Sturmian bounds for HeH₁₈¹⁹⁺ as a centred octahedron with a larger concentric cuboctahedron

Nucleus 1 (charge 2) is at the origin; nuclei 2–7 (charge 1) are 0.64 from the origin along ±x, ±y and ±z; nuclei 8–19 (charge 1) are 0.96 from the origin along the permutations of (±1,±1,0). They are held fixed. An electron in ℝ³, at distances r₁, …, r₁₉ from them, has H = −½Δ − 2/r₁ − 1/r₂ − … − 1/r₁₉ in atomic units. We enclose its ground energy E.

Bounds are rounded outwards (lower ones down, upper ones up), and the ratios Mv/v up for E's lower bound and down for its upper one. Gaps and percentages of −E come from the printed bounds.

The point group Oh makes the sites within {2–7} and {8–19} equivalent. The table gives the distances Rᵢⱼ, the potential of the other charges Zⱼ, and ⟨H⟩ (rounded up) in each nucleus's own 1s orbital. Distances, overlaps and matrices are shown rounded, but used unrounded.
site | to 1 | to 2–7 | to 8–19 | Σ Zⱼ/Rᵢⱼ | 1s energy
1 | – | 0.64 (×6) | 0.96 (×12) | 21.9 | −21.4
2 | 0.64 | 0.905 (×4), 1.28 | 0.680 (×4), 1.15 (×4), 1.48 (×4) | 20.4 | −14.3
8 | 0.96 | 0.680 (×2), 1.15 (×2), 1.48 (×2) | 0.96 (×4), 1.36 (×2), 1.66 (×4), 1.92 | 16.7 | −13.0
Site 1 gives E ≤ −21.4, and merging all 20 units of charge gives E ≥ −200.

In the inner product of −½Δ + k²/2, k/rᵢ = Σₙ Pᵢₙ/n, where Pᵢₙ projects on the n² Sturmians of shell n about site i (hydrogen orbitals, all with exponent k). So H ≥ −k²/2 exactly when K = Σ ZᵢPᵢₙ/n is at most k (Birman–Schwinger). Past shell N, replacing 1/n by 1/(N+1) raises K and gives a lower bound on E, while replacing it by 0 gives an upper bound. As Σₙ Pᵢₙ = 1, either leaves a finite matrix.

For N = 1, K ≤ 10 + ½Σ ZᵢPᵢ₁, and that sum's nonzero eigenvalues are those of Mᵢⱼ = S(Rᵢⱼ)Zⱼ, with the overlap S(R) = (1+kR)e^(−kR). For a positive v, the top one lies between the least and greatest (Mv)ᵢ/vᵢ (Collatz–Wielandt). At k = 11.2, S(0.64) = 0.0063, S(0.680) = 0.0042 and the rest are under 0.0005. With v = 1 the greatest ratio is 2.041. So K ≤ 10 + 2.041/2 ≤ 11.2, and E ≥ −62.72.
For the upper bound, K ≥ Σ ZᵢPᵢ₁. At k = 3.6, S(0.64) = 0.330, S(0.680) = 0.298, S(0.905) = 0.164, S(0.96) = 0.141, S(1.15) = 0.081, S(1.28) = 0.056, S(1.36) = 0.044, S(1.48) = 0.030, S(1.66) = 0.018 and S(1.92) = 0.0079. Here are M, with its columns summed over equivalent sites, and a v:
M | 1 | 2–7 | 8–19 | v | Mv/v
1 | 2 | 1.980 | 1.687 | 5 | 3.862
2 | 0.660 | 1.711 | 1.638 | 3 | 3.902
8 | 0.281 | 0.819 | 1.729 | 2 | 3.661
So K reaches 3.661 ≥ 3.6, and E ≤ −6.48.

More shells, with k tuned, give these bounds in interval arithmetic. Only functions invariant under Oh are needed, as the ground state is positive.
N | functions | tail 20/(N+1) | lower | upper | gap/(−E) | time
1 | 3 | 10 | −60.6 | −6.7 | 235% | 30 ms
2 | 8 | 20/3 | −32.4 | −11.9 | 89% | 30 ms
3 | 16 | 5 | −24.8 | −16.4 | 37% | 30 ms
4 | 27 | 4 | −23.3 | −20.0 | 14% | 30 ms
6 | 66 | 20/7 | −23.00 | −22.80 | 0.87% | 40 ms
8 | 130 | 20/9 | −22.964 | −22.915 | 0.21% | 60 ms
12 | 359 | 20/13 | −22.951 | −22.934 | 0.074% | 0.2 s
16 | 766 | 20/17 | −22.9471 | −22.9401 | 0.031% | 1.1 s
20 | 1401 | 20/21 | −22.9460 | −22.9422 | 0.017% | 4.6 s
From N = 12 to 20 the gap falls like N^−2.9. The upper bound passes site 1's −21.4 by N = 6. An uncertified Ritz calculation in 579 Gaussians gives −22.9431.

A cut only misprices the weight beyond it. Here, uncertified, are the N = 20 trial state's weights ⟨Pᵢₙ⟩ in percent, the Gaussians' ⟨1/rᵢ⟩ = −∂E/∂Zᵢ, and the same derivative of the N = 2 lower bound.
site | n=1 | 2 | 3 | 4 | 5 | 6 | n>6 | ⟨1/rᵢ⟩ | at N=2
1 | 43.3 | 40.7 | 14.2 | 1.6 | 0.1 | <0.1 | 0.1 | 2.73 | 7.53
2 | 5.9 | 22.2 | 37.4 | 27.0 | 6.5 | 0.4 | 0.6 | 1.49 | 2.65
8 | 0.8 | 5.7 | 19.7 | 33.8 | 27.7 | 9.8 | 2.5 | 1.04 | 2.56
So ⟨−½Δ⟩ ≈ −22.94 + 2×2.73 + 6×1.49 + 12×1.04 ≈ 3.9. Cutting only some sites from 16 shells to 2 drops the lower bound from −22.95 to −28.94 for {8–19} (26% of −E), −23.83 for {2–7} (3.8%) and −22.97 for {1} (0.087%).

Changing the charge of {2–7}, at N = 16:
charge | E
0.25 | [−16.3234, −16.3172]
0.5 | [−18.5049, −18.4986]
0.75 | [−20.7146, −20.7080]
1 | [−22.9471, −22.9401]
1.25 | [−25.1987, −25.1911]
1.5 | [−27.4666, −27.4583]
E is concave in it, with slope −6⟨1/r₂⟩. So the chords from 1 to 0.75 and 1.25 prove 1.4 ≤ ⟨1/r₂⟩ ≤ 1.51.